A Delsarte–Yudin test of the axes through a Reed–Solomon code of length 6 and dimension 3 over GF(11) as a ground state of 1/r² on ℝP⁵⁹

N = 1331 undirected axes in ℝ⁶⁰ act as classical particles. Two at an angle θ have the distance r = sin θ. The energy E sums 1/r² over all 885115 pairs, and E₀ is its minimum. The candidate is the axes through the values of all polynomials of degree below 3 over GF(11) at 6 fixed points, with each symbol replaced by a vertex of a regular simplex in ℝ¹⁰ centred at 0 and the whole vector normalized.

Bounds are rounded outwards (lower ones down, upper ones up). Unlike other decimals, differences from a bound (also as percentages) use its printed value.

Words that differ in w places have the inner product 1 − (11/60)w. Any 3 symbols determine a word, so inclusion–exclusion counts its partners as 150 at w = 4, 420 at w = 5, 760 at w = 6. For axes these inner products are squared.

With t = cos²θ, a pair has f(t) = 1/(1 − t). The zonal polynomials of ℝP⁵⁹ are P₁ = (60t − 1)/59, P₂ = (3968t² − 372t + 3)/3599, P₃ = (95744t³ − 21120t² + 960t − 5)/75579, P₄ = (215424t⁴ − 83776t³ + 8976t² − 264t + 1)/140361, P₅ = (6118912t⁵ − 3623040t⁴ + 685440t³ − 47600t² + 1020t − 3)/3134729, … Decimals are calculated from unrounded values, and then rounded.
t | partners n | f | P₁ | P₂ | P₃ | P₄ | P₅
1/144 | 420 | 144/143 | −7/708 | 197/1166076 | 9.0000×10⁻⁶ | −3.0494×10⁻⁶ | 6.4090×10⁻⁷
1/100 | 760 | 100/99 | −2/295 | −202/2249375 | 3.4186×10⁻⁵ | −5.8707×10⁻⁶ | 9.8567×10⁻⁷
16/225 | 150 | 225/209 | 49/885 | −0.00094137 | −0.00012045 | 2.1371×10⁻⁵ | −1.9805×10⁻⁶
So E/N = ½ Σ n f = 16531415/24453. The candidate's structure factors S_k = 1 + Σ n P_k are S₁ = 0, S₂ = 0.86150, S₃ = 1.0117, S₄ = 0.99746, S₅ = 1.0007, so it's a 1-design. Any configuration's S_k are sums of squares, and for h = Σ c_k P_k,
2E/N = 1331c₀ − h(1) + Σ n (f − h) + Σ_(k≥1) c_k S_k.
A bound needs h ≤ f and c₁, c₂, … ≥ 0.

Interpolating f at its own 1/144, 1/144, 1/100, 1/100, 16/225, 16/225 gives Newton coefficients 144/143, 20736/20449, 230400/224939, 1.034624, 1.11383, 1.199099, and h = 1.017544 + 1.087697 P₁ + 1.156662 P₂ + 1.204806 P₃ + 1.10629 P₄ + 0.6143004 P₅. It proves E₀/N ≥ 674.081, and misses the candidate by (c₂S₂ + c₃S₃ + c₄S₄ + c₅S₅)/2 ≈ 1.97.

With S₁ = 0 the 1330 partners have the mean t = 1271/79800, so Jensen's inequality suggests a tangent nearby. At t = 1/50, f = 50/49 and f′ = 2500/2401, so the tangent is h = 7325/7203 + (7375/7203) P₁. The slack f − h = (2500/2401)(t − 1/50)²/(1 − t) is nonnegative on [0, 1). Hence E₀/N ≥ (1331c₀ − h(1))/2 = (1331 × 7325/7203 − 100/49)/2, and
675.751 ≤ E₀/N ≤ 676.049.

These bounds differ by 0.298, which is 48% of the 0.618 saved over random positions. Of the slack, 12.6% comes from t = 1/144, 13.5% from t = 1/100 and 73.9% from t = 16/225.